The order of the low levels of two electrons on charges 3/2 and 5/4 at R = 1.5 bohr

Two electrons move in the continuum around fixed point charges: X(1) and X(2) are a distance R apart, where R = 1.5. In atomic units Ĥ = h₁ + h₂ + 1/r₁₂, with h = −∇²/2 − (3/2)/r_X(1) − (5/4)/r_X(2). Energies omit the Coulomb energy among the centres, (15/8)/1.5 = 1.25. The point group is C∞v, of whose rotations about the z axis only multiples of 45° are used to sort the states. Levels are numbered 1¹Σ⁺, 2¹Σ⁺, … in each sector. How much of their order can be proved?

Bounds are rounded outwards (lower ones down, upper ones up). Gaps come from the printed numbers.

The states of h below −0.186 are counted by the eigenvalues above 1 of its Birman–Schwinger kernel. Expanding that in 1300 Sturmians, with a bound on the rest, shows that eigenvalue number 31 is at most 0.938, so there are only 30: 10×σ + 6×π + 3×δ + φ. Gaussian orbitals |i⟩ approximate those, and 2×π + 3×σ more allow for correlation. Bounds on their residuals prove h ≥ Σ eᵢ|i⟩⟨i| − 0.186(1 − P), where P projects on all 37. These are the main ones used below, with their radius about the centre of charge, their mean inverse distance from each kind of centre (which shows where they sit) and their e:

orbital | √⟨r²⟩ | ⟨1/r_X(1)⟩ | ⟨1/r_X(2)⟩ | e
1σ | 1.13 | 1.34 | 0.99 | −2.0783
2σ | 1.61 | 0.92 | 1.08 | −1.2600
1π | 2.36 | 0.53 | 0.51 | −0.8066
3σ | 3.26 | 0.45 | 0.40 | −0.6798
4σ | 4.3 | 0.34 | 0.37 | −0.4819

Without repulsion a configuration has its bare energy, the sum of its e. A state with an electron outside P is only known to lie above −2.0783 − 0.186 = −2.2643, a ceiling on every bound from these orbitals. Bazley's projection restores part of the repulsion: by Cauchy–Schwarz, 1/r₁₂ is at least the operator that is (Q r₁₂ Q)⁻¹ on a set Q of configurations and 0 elsewhere, so that replacement lowers every level. Here Q holds all 1369 products, and the true Ĥ in the same space gives upper bounds (32 s). Each gap is relative to the level's distance below the one-electron ion at −2.078.

level | leading configuration (uncertified) | its bare energy | lower | upper | gap
1¹Σ⁺ | (1σ)² 94% | −2.0783 − 2.0783 = −4.1566 | −3.374 | −3.334 | 3.2%
1³Σ⁺ | 1σ 2σ 97% | −2.0783 − 1.2600 = −3.3383 | −2.828 | −2.818 | 1.4%
2¹Σ⁺ | 1σ 2σ 79% | −2.0783 − 1.2600 = −3.3383 | −2.603 | −2.559 | 9.1%
1³Π | 1σ 1π 90% | −2.0783 − 0.8066 = −2.8849 | −2.470 | −2.461 | 2.3%
2³Σ⁺ | 1σ 3σ 90% | −2.0783 − 0.6798 = −2.7581 | −2.434 | −2.429 | 1.4%
1¹Π | 1σ 1π 77% | −2.0783 − 0.8066 = −2.8849 | −2.432 | −2.416 | 4.7%
3¹Σ⁺ | 1σ 3σ 77% | −2.0783 − 0.6798 = −2.7581 | −2.405 | −2.393 | 3.8%
3³Σ⁺ | 1σ 4σ 78% | −2.0783 − 0.4819 = −2.5602 | −2.310 | −2.304 | 2.7%
4¹Σ⁺ | 1σ 4σ 48% | −2.0783 − 0.4819 = −2.5602 | −2.288 | −2.274 | 7.1%

The same calculation puts every other level at −2.265 or above, so exactly 4·1 + 1·2 + 3·3 + 1·6 = 21 states lie lower, counting each level's spin and spatial degeneracy. The proved order is 1¹Σ⁺ < 1³Σ⁺ < 2¹Σ⁺ < 1³Π < {2³Σ⁺, 1¹Π} < 3¹Σ⁺ < 3³Σ⁺ < 4¹Σ⁺, with overlapping enclosures in braces.

Separate Temple–Lehmann bounds with correlated Gaussians narrow 1¹Σ⁺ to [−3.33938894, −3.33938321], 1³Σ⁺ to [−2.8199015, −2.8198802] and 1³Π to [−2.463328, −2.463202].

Where one configuration makes up at least half of both a triplet and a singlet of the same symmetry, the best of these enclosures test Hund's rule. The means are those of the pure configuration in each spin:

configuration | levels | ⟨r₁₂⟩ | ⟨1/r₁₂⟩ | singlet − triplet | lower level
1σ 2σ | 1³Σ⁺, 2¹Σ⁺ | 2.12, 1.49 | 0.544, 0.926 | [0.2168802, 0.2609015] | triplet
1σ 1π | 1³Π, 1¹Π | 2.53, 2.28 | 0.465, 0.572 | [0.031202, 0.047328] | triplet
1σ 3σ | 2³Σ⁺, 3¹Σ⁺ | 3.22, 3.16 | 0.360, 0.434 | [0.024, 0.041] | triplet